The magnetization curve of a spin-½ Heisenberg strip with three sites, five squares and one pendant spin per cell

Each cell n ∈ ℤ has spins aₙ, bₙ and cₙ of length ½ (ħ = 1), and

H = H₀ − h Sᶻ_total, with H₀ = Σₙ [aₙ·bₙ + 0.5 (aₙ·cₙ + cₙ·aₙ₊₂) + aₙ·aₙ₊₁ + cₙ·cₙ₊₁].

Bound M, the ground state's Sᶻ per cell, for h ≥ 0.

Bounds on energies, M and h are rounded outwards (lower ones down, upper ones up). Widths come from the printed bounds.

Let e(h) be the ground-state energy per cell. At h = 2.4, the translates of

K = a₂·b₂ + 0.5 a₂·c₂ + 0.5 c₁·a₃ + a₂·a₃ + c₁·c₂ − 1.5 aᶻ₂ − 0.9 aᶻ₃ − 2.4 bᶻ₂ − 1.2 cᶻ₁ − 1.2 cᶻ₂

add up to H. The lowest sectors of K begin at −1.235 for total Sᶻ = −½ (10 states), −2.880 for ½ (10), −3.0932 for 3/2 (5) and −2.6 for 5/2 (1). So e(2.4) ≥ −3.094.

Below, L ≤ e comes in the same way from clusters of up to ten spins, with the best added operator that cancels between translates. These are separate certificates, which are not printed, and L(2.4) = −2.906 improves on the bound from K. A matrix-product state with ⟨H₀⟩ ≤ ε and magnetization m (both rounded safely) gives e ≤ U = ε − hm, rounded up. Reversing all spins shows that M ≥ 0 for h > 0. A ground state at h is a trial state at h′, so (h′ − h)M ≤ U(h) − L(h′), and the best h′ on each side gives the last column. A cluster certificate proves M = 1.5 for h > 3.374.

h | ε | m | U | L | proved M
0 | −1.4245 | 0 | −1.4245 | −1.488 | within ±0.23
0.3 | −1.3978 | 0.1485 | −1.4423 | −1.493 | 0 to 0.45
0.6 | −1.2927 | 0.3838 | −1.5229 | −1.575 | 0.09 to 0.63
0.9 | −1.1836 | 0.5329 | −1.6632 | −1.721 | 0.29 to 0.74
1.2 | −1.0651 | 0.6462 | −1.8405 | −1.895 | 0.44 to 0.85
1.5 | −0.929 | 0.7472 | −2.0498 | −2.105 | 0.54 to 0.96
1.8 | −0.7629 | 0.8477 | −2.2887 | −2.348 | 0.65 to 1.03
2.1 | −0.5578 | 0.9529 | −2.5588 | −2.62 | 0.75 to 1.13
2.4 | −0.3151 | 1.0608 | −2.861 | −2.906 | 0.85 to 1.24
2.7 | −0.0552 | 1.1628 | −3.1947 | −3.233 | 0.96 to 1.30
3 | 0.2273 | 1.2618 | −3.5581 | −3.601 | 1.08 to 1.38
3.3 | 0.6579 | 1.3978 | −3.9548 | −3.97 | 1.20 to 1.49
3.6 | 1 | 1.5 | −4.4 | −4.4 | 1.5

The trial magnetization rises at every step of this grid until it saturates.

At h = 1.8, the rows 1.2 and 2.4 give (−1.895 + 2.2887)/0.6 ≤ M ≤ (−2.2887 + 2.906)/0.6. That interval depends on the cluster (a run of sites in the order a₁, b₁, c₁, a₂, …) as follows.

best of up to three clusters of each length, by the sum of both L | L(1.2) | L(2.4) | M(1.8) | width, as a part of saturation | time
c₁…a₃ | −2.301 | −3.094 | 0 to 1.35 | 90% | 0.06 s
b₁…a₃ | −2.279 | −3.087 | 0.01 to 1.34 | 89% | 0.09 s
a₁…a₃ | −2.078 | −2.965 | 0.35 to 1.13 | 52% | 0.1 s
c₁…a₄ | −1.932 | −2.928 | 0.59 to 1.07 | 32% | 0.3 s
c₁…b₄ | −1.923 | −2.925 | 0.60 to 1.07 | 31% | 1 s
first table (up to 10 spins) | −1.895 | −2.906 | 0.65 to 1.03 | 25% | 9 s

The rounded table can't prove an exactly flat plateau, but it limits how wide one can be. A state of magnetization M has ⟨H₀⟩ ≥ L + hM for every row of the first table. To be a ground state it must lie at or below every trial energy, which is possible only between the fields listed here for chosen values of M.

M | ⟨H₀⟩ ≥ | lowest h | highest h
0 | −1.488 | 0 | (−1.2927 + 1.488)/0.3838 ≤ 0.51
1/2 | −1.271 | (−1.271 + 1.3978)/(0.5 − 0.1485) ≥ 0.36 | (−0.929 + 1.271)/(0.7472 − 0.5) ≤ 1.39
1 | −0.506 | (−0.506 + 0.7629)/(1 − 0.8477) ≥ 1.68 | (−0.0552 + 0.506)/(1.1628 − 1) ≤ 2.77